Bounds on ground-state correlations in the Kondo lattice model on the square bilayer at n = 1

Spin-½ electrons move on an infinite two-dimensional lattice with sites A and B in each cell. Each site i also has a localized spin ½, labelled i′. Each cell's bonds, with the far end's cell offset in brackets, are of two types:
  α: A–A(1,0), B–B(1,0), A–A(0,1), B–B(0,1)
  β (between the layers): A–B
Each site has five bonds.

  H = −Σ_bonds t T_ij + Σ_sites J_K S_i·S_i′,

with T_ij = Σ_σ (c†_iσ c_jσ + h.c.), q_i = n_i − 1 and S_i the spin at i. Here t = 1 and J_K = 1.5. There is n = 1 electron per site, and e is the ground-state energy per site. What can be proved about ⟨S(A00)·S(A00′)⟩ and ⟨T(A00,B00)⟩ and about other local means, in any ground state averaged over the translations and point symmetries of H? Sites are named by position, so B10 is site B of cell (1,0).

Bounds and proved ranges are rounded outwards (lower ends down, upper ends up). Percentages and ratios come from the printed numbers.

Averaging also over spin rotations and the particle–hole symmetry changes none of the means bounded here. The state's expectation values (moments) have the given density, and obey four more kinds of constraint. Minimizing and maximizing a mean over all symmetric moments that do so is a semidefinite program, whose dual certifies the range.

Positivity: ⟨O†O⟩ ≥ 0 for every O on one bond, and for all linear combinations of the following. Operators are taken from windows: those of radius 0 to 2, counted in bonds, around the site A00 hold 1, 6 and 18 sites. The largest supplies c_i; {b_i, S_i′ c_i}. That of radius 1 supplies S_i; {n_i, n_i², S_i S_i′}; c_i c_i; c†_i c_j; c_i c_j; q_i c_j; S_i c_j; c†_i c_j c_j; S_i S_j; c†_i c_j c_k; q_i c_l. Here a pair i, j is a bond; a triple i, j, k is any three connected sites; l is two bonds from i; b_iσ = (2n_i,−σ − 1)c_iσ. Adjoints and all spin components are included, and an index may be primed. These involve 733 moments and give e ≥ −2.217.

Energy: a ground state lies below every trial state. Uncorrelated sites, filled at random so as to minimize just the on-site terms, have energy −1.125. A Fermi sea among frozen local spins (hardly any net spin) gives e ≤ −1.907. Separate strips holding 3/5 of the bonds, in matrix-product states of bond dimension 50, give e ≤ −1.729. So the moments' energy is held below −1.907.

Stationarity: ⟨[H, O]⟩ = 0 for every number-conserving O. A search among O of low degree gave 24 independent equations with no new moments.

Stability: the state is a ground state of H − μN for some chemical potential μ, so ⟨O†[H − μN, O]⟩ ≥ 0. This is imposed for linear combinations of one-site operators from the window of radius 1. Particle–hole symmetry allows μ = 0, so they may add or remove particles. For Hermitian O it is the sum rule ⟨[O, [H, O]]⟩ ≥ 0:
  O = q(A00) gives ⟨T(A00,B00)⟩ + 4⟨T(A00,A01)⟩ ≥ 0;
  O = Sᶻ(A00) gives −⟨S(A00)·S(A00′)⟩ + 0.25⟨T(A00,B00)⟩ + ⟨T(A00,A01)⟩ ≥ 0.

The table has the proved ranges as constraints are added, and then as some are weakened again.
constraints | ⟨S(A00)·S(A00′)⟩ | ⟨T(A00,B00)⟩ | seconds
single bonds and energy | −0.731 to 0.232 | −2.000 to 2.000 | 0.1
positivity and energy | −0.620 to 0.066 | −0.207 to 1.351 | 9
+ stationarity | −0.550 to 0.056 | −0.170 to 1.270 | 9
+ stability | −0.550 to −0.052 | −0.170 to 1.270 | 9
no energy ceiling | −0.589 to −0.039 | −0.596 to 1.627 | 11
no energy ceiling and no stability | −0.640 to 0.250 | −1.978 to 1.978 | 7
For ⟨S(A00)·S(A00′)⟩, stationarity narrows the range by 12%, and stability then narrows it by 18%. With no ceiling it is 1.1 times as wide, and there stability cuts 38% of the range. For ⟨T(A00,B00)⟩, stationarity narrows the range by 7.6%. With no ceiling it is 1.5 times as wide, and there stability cuts 44% of the range.

With all constraints, and P_ij = c†_i↑ c†_i↓ c_j↓ c_j↑ + h.c., the proved ranges are these, beside uncertified values.
mean | bonds apart | proved range | best trial state
⟨q(A00)²⟩ | 0 | 0.196 to 0.623 | 0.449
⟨T(A00,B00)⟩ | 1 | −0.170 to 1.270 | 0.737
⟨T(A00,A01)⟩ | 1 | 0.350 to 0.875 | 0.710
⟨S(A00)·S(A00′)⟩ | 0 | −0.550 to −0.052 | −0.080
⟨S(A00′)·S(A01′)⟩ | 1 | −0.400 to 0.249 | −0.250
⟨S(A00)·S(B00)⟩ | 1 | −0.298 to 0.142 | −0.076
⟨S(A00)·S(A01)⟩ | 1 | −0.222 to 0.095 | −0.073
⟨S(A00′)·S(B00′)⟩ | 1 | −0.734 to 0.250 | −0.250
⟨S(A01)·S(A10)⟩ | 2 | −0.330 to 0.250 | 0.026
⟨S(A00)·S(A20)⟩ | 2 | −0.429 to 0.250 | 0.026
⟨q(A00) q(B00)⟩ | 1 | −0.375 to 0.304 | −0.068
⟨q(A00) q(A01)⟩ | 1 | −0.348 to 0.223 | −0.063
⟨q(A00) q(A20)⟩ | 2 | −0.387 to 0.388 | −0.0005
⟨q(B00) q(A01)⟩ | 2 | −0.317 to 0.325 | −0.001
⟨q(A01) q(A10)⟩ | 2 | −0.337 to 0.342 | −0.002
⟨P(A00,B00)⟩ | 1 | −0.291 to 0.365 | 0.068

The sign of the spin correlation is antiferromagnetic for ⟨S(A00)·S(A00′)⟩, and left open for ⟨S(A00′)·S(A01′)⟩, ⟨S(A00)·S(B00)⟩, ⟨S(A00)·S(A01)⟩, ⟨S(A00′)·S(B00′)⟩, ⟨S(A01)·S(A10)⟩ and ⟨S(A00)·S(A20)⟩. The energy itself is known to 40% of the 0.782 gained over the uncorrelated sites: −2.217 ≤ e ≤ −1.907.